Magnetization curves of an Ising model on the simple cubic lattice, with J₁, J₂, J₃ and J₄

The infinite simple cubic lattice consists of the integer points (x, y, z), with metric R² = x² + y² + z². Each site has a spin σ = ±1, and H = Σ J σᵢσⱼ, counting each pair once, with couplings labelled by symmetry class.

class | R² | example | pairs per site
1 | 1 | (0,0,0) to (1,0,0) | 3
2 | 2 | (0,0,0) to (1,1,0) | 6
3 | 3 | (0,0,0) to (1,1,1) | 4
4 | 4 | (0,0,0) to (2,0,0) | 3

Bound the least energy per site E₀ at each magnetization M from 0 to 1, for (J₁, J₂, J₃, J₄) = (6, 2, −4, 1), (8, −2, 3, 7), (3, 1, 1, −1) and (4, 1, 1, 1).

With spatial averages M = ⟨σ⟩ and C = ⟨σᵢσⱼ⟩, the energy per site is E = 3J₁C₁ + 6J₂C₂ + 4J₃C₃ + 3J₄C₄. An inequality that holds in every state of a small cluster can be averaged over all the cluster's symmetry images. That makes it a linear constraint on these moments in any configuration, periodic or not. Below, a, b, c, … are the values on a cluster's sites, in order, and brackets give the classes of their pairs. Coexisting domains of two structures attain the chord between their points (M, E). Kanamori's method proves a chord to be E₀ by writing E minus the chord as a sum of nonnegative terms.

For (6, 2, −4, 1), E = 18C₁ + 12C₂ − 16C₃ + 3C₄. A search of periodic cells suggests these structures, with moments (M, C₁, C₂, C₃, C₄):
I: σ = −1 only where y + z ≡ 0 mod 2 (2-site cell); (0, −1/3, −1/3, 1, 1); E = −23
II: σ = −1 only at (0,0,0), with periods (1,1,1), (1,−1,1), (−1,1,1) (4-site cell); (1/2, 0, 0, 1, 1); E = −13
III: σ = +1 everywhere; (1, 1, 1, 1, 1); E = 17

On the triangle a (0,0,0), b (2,0,0), c (1,1,1) [ac, bc in class 3; ab in 4], ⟨(a+b−c)²⟩ = 3 − 4C₃ + 2C₄ ≥ 1, as the sum is odd, so L₁ = 1 − 2C₃ + C₄ ≥ 0.
On the regular tetrahedron a (0,0,0), b (1,1,0), c (1,0,1), d (0,1,1) [all pairs in class 2], ⟨(a+b+c+d−1)²⟩ = 5 − 8M + 12C₂ ≥ 1, so L₂ = 1 − 2M + 3C₂ ≥ 0.
On the square a (0,0,0), b (1,0,0), c (0,1,0), d (1,1,0) [ab, ac, bd, cd in 1; ad, bc in 2], ⟨(a+b+c+d−1)²⟩ = 5 − 8M + 8C₁ + 4C₂ ≥ 1, so L₃ = 1 − 2M + 2C₁ + C₂ ≥ 0.
Chord I–II is exact, as E − (20M − 23) = 3L₁ + L₂ + 9L₃ + 10(1 − C₃) ≥ 0.
On (0,0,0), (1,1,0) [in class 2], L₄ = ⟨(1−a)(1−b)⟩ = 1 − 2M + C₂ ≥ 0.
On (0,0,0), (1,0,0) [in class 1], L₅ = ⟨(1−a)(1−b)⟩ = 1 − 2M + C₁ ≥ 0.
Chord II–III is exact, as E − (60M − 43) = 3L₁ + 12L₄ + 18L₅ + 10(1 − C₃) ≥ 0.

So in a field, with energy E − hM, M = 0 for 0 < h < 20, M = 1/2 for 20 < h < 60 and M = 1 for h > 60. A linear program at fixed M also bounds E₀, starting from the range that the one-site moment leaves each term alone (Fréchet's inequalities). The table gives its bound at the M of I and II as larger clusters are admitted, and the worst gap there, relative to the 23 by which I beats a random arrangement with the same M, which has E = 0.

M | 0 | 1/2 | gap
each term alone (Fréchet) | −49 | −16 | 113%
plus L on ≤ 3 sites | −43 | −13 | 87%
plus L on ≤ 4 sites | −23 | −13 | 0

For (8, −2, 3, 7), E = 24C₁ − 12C₂ + 12C₃ + 21C₄. The candidates are:
IV: σ = −1 only where x + y + z ≡ 0 mod 2 (2-site cell, rock-salt order); (0, −1, 1, −1, 1); E = −27
V: σ = −1 only where x + y − z ≡ 0 mod 3 (3-site cell); (1/3, −1/3, 1/3, 0, −1/3); E = −19
VI: σ = −1 only where x + y − z ≡ 0 mod 4 (4-site cell); (1/2, 0, 1/2, 0, 0); E = −6
III: M = 1, E = 45

On (0,0,0), (2,0,0), (1,1,0) [ac, bc in 2; ab in 4], (a+b−c)² ≥ 1 gives L₆ = 1 − 2C₂ + C₄ ≥ 0.
On (0,0,0), (1,0,0), (2,0,0) [ab, bc in 1; ac in 4], (a+b+c)² ≥ 1 gives L₇ = 1 + 2C₁ + C₄ ≥ 0.
On the tetrahedron a (−1,0,0), b (1,0,0), c (0,−1,1), d (0,1,1) [ac, ad, bc, bd in 3; ab, cd in 4], ⟨(a+b+c+d−1)²⟩ = 5 − 8M + 8C₃ + 4C₄ ≥ 1, so L₈ = 1 − 2M + 2C₃ + C₄ ≥ 0.
Chord IV–V is exact, as E − (24M − 27) = 6L₅ + 6L₆ + 9L₇ + 6L₈ ≥ 0.
On (0,0,0), (2,0,0) [in class 4], L₉ = ⟨(1−a)(1−b)⟩ = 1 − 2M + C₄ ≥ 0.
Chord V–VI is exact, as E − (78M − 45) = 24L₅ + 6L₆ + 6L₈ + 9L₉ ≥ 0.
On (0,0,0), (1,1,1) [in class 3], L₁₀ = ⟨(1−a)(1−b)⟩ = 1 − 2M + C₃ ≥ 0.
Chord VI–III is exact, as E − (102M − 57) = 24L₅ + 6L₆ + 15L₉ + 12L₁₀ ≥ 0.
So M = 0 for 0 < h < 24, M = 1/3 for 24 < h < 78, M = 1/2 for 78 < h < 102 and M = 1 for h > 102. At M = 0 the linear program's bound, with Fréchet's inequalities always kept, drops from −27 to −33 without L₆, −33 without L₇ and −33 without L₈. No other single L matters there.

For (3, 1, 1, −1), E = 9C₁ + 6C₂ + 4C₃ − 3C₄. The candidates are:
IV: M = 0, E = −10
VII: σ = −1 only at (0,0,0), (1,1,0), (1,0,1), with periods (2,0,0), (0,2,0), (0,0,2) (8-site cell); (1/4, −1/2, 1/2, −1/2, 1); E = −13/2
VIII: σ = −1 only at (0,0,0), with periods (1,0,1), (1,0,−1), (0,2,0) (4-site cell); (1/2, 0, 1/3, 0, 1); E = −1
IX: σ = −1 only at (0,0,0), with periods (2,0,0), (0,2,0), (0,0,2) (8-site cell); (3/4, 1/2, 1/2, 1/2, 1); E = 13/2
III: M = 1, E = 16

On the rectangle a (0,0,0), b (1,1,0), c (0,0,1), d (1,1,1) [ac, bd in 1; ab, cd in 2; ad, bc in 3], ⟨(a+b+c+d−1)²⟩ = 5 − 8M + 4C₁ + 4C₂ + 4C₃ ≥ 1, so L₁₁ = 1 − 2M + C₁ + C₂ + C₃ ≥ 0.
Chord IV–VII is exact, as E − (14M − 10) = 3L₃ + L₁₀ + 3L₁₁ + 3(1 − C₄) ≥ 0.
On the cube a (0,0,0), b (1,0,0), c (0,1,0), d (1,1,0), e (0,0,1), f (1,0,1), g (0,1,1), k (1,1,1) [ab, ac, ae, bd, bf, cd, cg, dk, ef, eg, fk, gk in 1; ad, af, ag, bc, be, bk, ce, ck, df, dg, ek, fg in 2; ak, bg, cf, de in 3], ⟨(a+b+c+d+e+f+g+k−3)²⟩ = 17 − 48M + 24C₁ + 24C₂ + 8C₃ ≥ 1, so L₁₂ = 2 − 6M + 3C₁ + 3C₂ + C₃ ≥ 0.
Chord VII–VIII is exact, as E − (22M − 12) = 3L₅ + 2L₁₀ + 2L₁₂ + 3(1 − C₄) ≥ 0.
On the sites of L₁₂, ⟨(a+b+c+d+e+f+g+k−5)²⟩ = 33 − 80M + 24C₁ + 24C₂ + 8C₃ ≥ 1, so L₁₃ = 4 − 10M + 3C₁ + 3C₂ + C₃ ≥ 0.
Chord VIII–IX is exact, as E − (30M − 16) = 3L₅ + 2L₁₀ + 2L₁₃ + 3(1 − C₄) ≥ 0.
Chord IX–III is exact, as E − (38M − 22) = 6L₄ + 9L₅ + 4L₁₀ + 3(1 − C₄) ≥ 0.
So M = 0 for 0 < h < 14, M = 1/4 for 14 < h < 22, M = 1/2 for 22 < h < 30, M = 3/4 for 30 < h < 38 and M = 1 for h > 38. At M = 0 the linear program's bound drops from −10 to −11 without L₃ and −11 without L₁₁. No other single L matters there.

For (4, 1, 1, 1), E = 12C₁ + 6C₂ + 4C₃ + 3C₄. The candidates are:
IV: M = 0, E = −7
V: M = 1/3, E = −3
X: σ = −1 only at (0,0,0), (2,1,0), (1,2,0), (1,0,1), (3,1,1), (0,2,1), (1,1,2), (0,1,3), with periods (2,2,2), (2,−2,2), (−2,2,2) (32-site cell); (1/2, 0, 1/4, 1/4, 0); E = 5/2
XI: σ = −1 only where 4x − y − 2z ≡ 0, 3 mod 9 (9-site cell); (5/9, 1/9, 1/3, 2/9, 1/9); E = 41/9
XII: σ = −1 only where 2x + 2y − z ≡ 0 mod 6 (6-site cell); (2/3, 1/3, 4/9, 1/3, 1/3); E = 9
XIII: σ = −1 only where 4x − y − 2z ≡ 0 mod 9 (9-site cell); (7/9, 5/9, 5/9, 5/9, 5/9); E = 125/9
III: M = 1, E = 25

On a (1,0,−1), b (0,−1,0), c (0,0,0), d (1,0,0), e (0,1,0), f (1,0,1) [ad, bc, cd, ce, df in 1; ac, bd, cf, de in 2; ab, ae, bf, ef in 3; af, be in 4], ⟨(a+b+c+d+e+f−1)²⟩ = 7 − 12M + 10C₁ + 8C₂ + 8C₃ + 4C₄ ≥ 1, so L₁₄ = 3 − 6M + 5C₁ + 4C₂ + 4C₃ + 2C₄ ≥ 0.
Chord IV–V is exact, as E − (12M − 7) = 3L₃ + (1/2)L₆ + (1/2)L₇ + L₁₄ ≥ 0.
On the sites of L₁₄, ⟨(a+b+c+d+e+f−3)²⟩ = 15 − 36M + 10C₁ + 8C₂ + 8C₃ + 4C₄ ≥ 1, so L₁₅ = 7 − 18M + 5C₁ + 4C₂ + 4C₃ + 2C₄ ≥ 0.
Chord V–X is exact, as E − (33M − 14) = (21/4)L₅ + (3/2)L₉ + L₁₂ + (3/4)L₁₅ ≥ 0.
Chord X–XI is exact, as E − (37M − 16) = (21/4)L₅ + (3/2)L₉ + L₁₃ + (3/4)L₁₅ ≥ 0.
Chord XI–XII is not proved: E − (40M − 89/5) = (57/10)L₅ + (12/5)L₉ + (6/5)L₁₀ + (8/5)L₁₃ + (3/10)L₁₅ ≥ 0 falls 2/15 short, at moments (3/5, 1/5, 2/5, 1/5, 1/5) for which no structure was found.
On a (0,0,−1), b (1,0,−1), c (0,−1,0), d (1,−1,0), e (0,0,0), f (1,0,0), g (2,0,0), k (0,1,0), l (1,1,0), m (0,0,1), o (1,0,1), add these lines, whose means follow the arrows:
  2g − 7(b + d + e + f + l + o) − 9(a + c + k + m) → −76M
  ab + ae + bf + cd + ce + df + ef + ek + em + fl + fo + kl + mo → 13C₁
  2(ac + ak + cm + km) + af + bd + be + bl + cf + de + do + el + eo + fk + fm + lo → 20C₂
  ad + al + bc + bk + co + dm + ko + lm → 8C₃
  2(am + ck) + bo + dl → 6C₄
  ao + bm + cl + dk − (ag + cg + gk + gm) → 0, in a further class 5, with R² = 5
Over 2¹¹ states the least sum is −33, so L₁₆ = 33 − 76M + 13C₁ + 20C₂ + 8C₃ + 6C₄ ≥ 0.
Chord XII–XIII is not proved: E − (44M − 265/13) = (99/13)L₅ + (21/13)L₉ + (22/13)L₁₀ + (6/13)L₁₃ + (3/13)L₁₆ ≥ 0 falls 2/39 short, at moments (9/13, 5/13, 6/13, 5/13, 5/13) for which no structure was found.
Chord XIII–III is exact, as E − (50M − 25) = 6L₄ + 12L₅ + 3L₉ + 4L₁₀ ≥ 0.
So M = 0 for 0 < h < 12, M = 1/3 for 12 < h < 33, M = 1/2 for 33 < h < 37 and M = 1 for h > 50. This leaves out the structures next to an unproved chord. At M = 0 the linear program's bound drops from −7 to −8 without L₃, −141/19 without L₇ and −8 without L₁₄. No other single L matters there.

The searches whose results were kept took 0.2 s, with candidate clusters and inequalities already listed.